A Delsarte–Yudin test of an eigenspace embedding of the block graph of a Steiner system S(2, 3, 25) with all antipodes as a ground state of exp(−2r²) on S²³

N = 200 classical particles lie on the unit sphere in ℝ²⁴, and r is the chord between two. The energy E sums exp(−2r²) over all 19900 pairs, and E₀ is its minimum. The candidate is the vertices of the block graph of a Steiner system S(2, 3, 25), which is distance-regular with intersection array {33, 18; 1, 9}, projected on the eigenspace 8 of its adjacency matrix and normalized, together with their negatives.

Bounds are rounded outwards (lower ones down, upper ones up). Unlike other decimals, differences from a bound (also as percentages) use its printed value, and shares of the slack are rounded so that they add up.

A vertex has 33, 66 others at graph distances 1, 2. The eigenvalue equation for the inner products t_i at distance i reads 33t₁ = 8, 1 + 14t₁ + 18t₂ = 8t₁, so they are 8/33, −3/22. Their squares sum to 25/6 over all vertices, which confirms the dimension 100/(25/6) = 24. The negatives repeat each count with the opposite sign.

With t = x·y = 1 − r²/2, a pair has f(t) = exp(4t − 4). The zonal polynomials of S²³ are P₁ = t, P₂ = (24t² − 1)/23, P₃ = (26t³ − 3t)/23, P₄ = (728t⁴ − 156t² + 3)/575, … Decimals are calculated from unrounded values, and then rounded.
t | partners n | f | P₂ | P₃ | P₄
−1 | 1 | 0.000335463 | 1 | −1 | 1
−8/33 | 33 | 0.00694525 | 149/8349 | 12824/826551 | −0.0063542
−3/22 | 66 | 0.0106153 | −67/2783 | 1827/122452 | 411/673486
3/22 | 66 | 0.0316017 | −67/2783 | −1827/122452 | 411/673486
8/33 | 33 | 0.048301 | 149/8349 | −12824/826551 | −0.0063542
So E/N = ½ Σ n f = 2.30489. The candidate's structure factors S_k = 1 + Σ n P_k are S₁ = 0, S₂ = 0, S₃ = 0, S₄ = 1.6612, so it's a 3-design. Any configuration's S_k are sums of squares, and for h = Σ c_k P_k,
2E/N = 200c₀ − h(1) + Σ n (f − h) + Σ_(k≥1) c_k S_k.
A bound needs h ≤ f and c₁, c₂, … ≥ 0.

In an ideal 3-design, the 199 partners would have Σt = −1, Σt² = 22/3, Σt³ = −1. Gauss quadrature puts them at the roots of 525t² + 69t − 19, that is at −0.267, 0.1356, with weights 69.5, 129.5. Let h touch f nearby. The divided differences of f at −1/4, −1/4, 1/7, 1/7 are
order 0: 0.00673795, 0.00673795, 0.0324332, 0.0324332
order 1: 0.0269518, 0.0654062, 0.129733
order 2: 0.097884, 0.163741
order 3: 0.167636
Newton's products expand as
t + 1/4 = 1/4 + P₁
(t + 1/4)² = 5/48 + (1/2) P₁ + (23/24) P₂
(t + 1/4)²(t − 1/7) = 1/168 + (155/1456) P₁ + (115/336) P₂ + (23/26) P₃
So h = 0.02467 + 0.0937396 P₁ + 0.151181 P₂ + 0.148293 P₃. The slack f − h = (t + 1/4)²(t − 1/7)² f⁽⁴⁾(ξ)/24 is nonnegative, like every derivative of f. Hence E₀/N ≥ (200c₀ − h(1))/2 ≈ (200 × 0.02467 − 0.41788)/2, and
2.2580 ≤ E₀/N ≤ 2.3049.

These bounds differ by 0.0469, which is 21% of the 0.228 saved over random positions. Of the slack, 71.0% comes from t = −1, 0.1% from t = −8/33, 10.9% from t = −3/22, 0.1% from t = 3/22 and 17.9% from t = 8/33.

Lower degrees give 1.78 (degree 1, contacts at −0.005) and 1.99 (degree 2, contacts at −1, 0.032).